Lowest level of a bridge between two quantum wells with 250 meV barriers

In this cross-section the outer rectangles reach to infinity. The inner columns are 5, 8 and 3 nm wide, and the inner row is 3 nm high.

  1   [2]   3   [4]   5
  6   [7]  [8]  [9]  10
 11  [12]  13  [14]  15

Brackets mark the well material, with V = 0 and effective mass m = 0.067. Elsewhere V = 250 meV and m = 0.092. Bound the lowest level E of −∇·c∇ + V in the plane, where c = (38.1/m) meV·nm², and its binding energy below the continuum of the quantum wells. Then bound the probabilities of some well-occupied rectangles.

Bounds, including those on the binding energy and probabilities, are rounded outwards (lower ones down, upper ones up). Gaps, binding energies and the probabilities' ranges come from the printed bounds.

In meV and nm, c = 568.7 in the well and 414.1 outside. Motion along any one column or row costs at least that line's one-dimensional lowest level ε.

line | well widths | ε ≥
column 1, 6, 11 | no well | 250
column 2, 7, 12 | unbounded | 0
column 3, 8, 13 | 3 nm | 125.4
column 4, 9, 14 | unbounded | 0
column 5, 10, 15 | no well | 250
row 1, 2, 3, 4, 5 | 5 nm and 3 nm | 75.7
row 6, 7, 8, 9, 10 | 16 nm | 14.6
row 11, 12, 13, 14, 15 | 5 nm and 3 nm | 75.7

The outermost lines put the continuum's edge between 75.7986 and 75.7987. With ε as the potential along the other axis, and the smaller c throughout, the adiabatic bound is E ≥ 58.6 by columns and 61.4 by rows. Hard walls around a 5 nm strip give E ≤ 568.7×π²/25 ≤ 224.6, too high to show binding.

Hersch's method gives each shared border its own number p, and adds p∫ψ² over that border to the energy on one side and −p∫ψ² on the other, which changes nothing in total. Each rectangle then separates into intervals with these Robin coefficients at their ends (c∂ψ/∂n + pψ = 0), and E is at least the lowest rectangle's level. The table gives each interval's two coefficients and its ground state, with rounded constants and coordinates measured within the rectangle, and adds up the exact levels, each rounded down.

rectangle | x ends: ground state | y ends: ground state | level ≥
1 | (open, −270): exp(0.652x) | (−15, open): exp(−0.0362y) | 250 − 176.1 − 0.6 = 73.3
2 | (270, 235): cos(0.357x − 0.93) | (−35, open): exp(−0.0615y) | 72.4 − 2.2 = 70.2
3 | (−235, −180): cosh(0.568(8−x) − 1.0) | (−135, open): exp(−0.326y) | 250 − 133.9 − 44.1 = 72.0
4 | (180, 265): cos(0.463x − 0.60) | (−170, open): exp(−0.299y) | 121.8 − 50.9 = 70.9
5 | (−265, open): exp(−0.640x) | (−55, open): exp(−0.133y) | 250 − 169.6 − 7.4 = 73.0
6 | (open, −280): exp(0.676x) | (15, 15): cos(0.154y − 0.23) | 250 − 189.4 + 9.8 = 70.4
7 | (280, 80): sin(0.295x + 0.54) | (35, 35): cos(0.199y − 0.30) | 49.5 + 22.6 = 72.1
8 | (−80, 155): sinh(0.128(8−x) + 0.51) | (135, 135): cos(0.376y − 0.56) | −9.4 + 80.2 = 70.8
9 | (−155, 295): sinh(0.219(3−x) + 0.45) | (170, 170): cos(0.416y − 0.62) | −27.3 + 98.2 = 70.9
10 | (−295, open): exp(−0.712x) | (55, 55): cos(0.288y − 0.43) | 250 − 210.2 + 34.3 = 74.1
11 | (open, −270): exp(0.652x) | (open, −15): exp(0.0362y) | 250 − 176.1 − 0.6 = 73.3
12 | (270, 235): cos(0.357x − 0.93) | (open, −35): exp(0.0615y) | 72.4 − 2.2 = 70.2
13 | (−235, −180): cosh(0.568(8−x) − 1.0) | (open, −135): exp(0.326y) | 250 − 133.9 − 44.1 = 72.0
14 | (180, 265): cos(0.463x − 0.60) | (open, −170): exp(0.299y) | 121.8 − 50.9 = 70.9
15 | (−265, open): exp(−0.640x) | (open, −55): exp(0.133y) | 250 − 169.6 − 7.4 = 73.0

Hence E ≥ 70.2, set by rectangles 2 and 12. Subdividing tightens this. Each row below uses the optimal p on its grid for the lower bound, and Rayleigh–Ritz with piecewise biquadratic functions for the upper one. Those end in exponential tails.

parts per inner side | per open side | numbers p | lower | upper | gap/binding | time
1 | 1 | 22 | 70.85 | 76.93 | 242% | 6 ms
2 | 2 | 104 | 72.89 | 73.84 | 38% | 20 ms
4 | 4 | 448 | 73.16 | 73.34 | 7.2% | 40 ms
8 | 8 | 1856 | 73.250 | 73.290 | 1.6% | 0.2 s
16 | 17 | 8068 | 73.2762 | 73.2856 | 0.37% | 1.1 s

It binds by 2.5130 to 2.5225 meV (the table divides by the first), where the adiabatic bound allows 14.4 and the certificate 5.6.

Add a potential ±v where the ground state has probability P. As a trial state it gives E(±v) ≤ E ± vP, so with E ≤ 73.2856, Hersch's lower bounds on E(+v) and E(−v) confine P.

place | v | E(+v) ≥ | E(−v) ≥ | proved range of P | best trial state
2 | 1 | 73.5769 | 72.8881 | 29.1% to 39.8% | 34.4%
7 | 2 | 73.5247 | 72.9635 | 11.9% to 16.2% | 14.0%
8 | 5 | 73.4635 | 73.0187 | 3.5% to 5.4% | 4.4%
3 | 5 | 73.4164 | 73.0757 | 2.6% to 4.2% | 3.4%
the barrier | 5 | 73.8755 | 72.6147 | 11.7% to 13.5% | 12.6%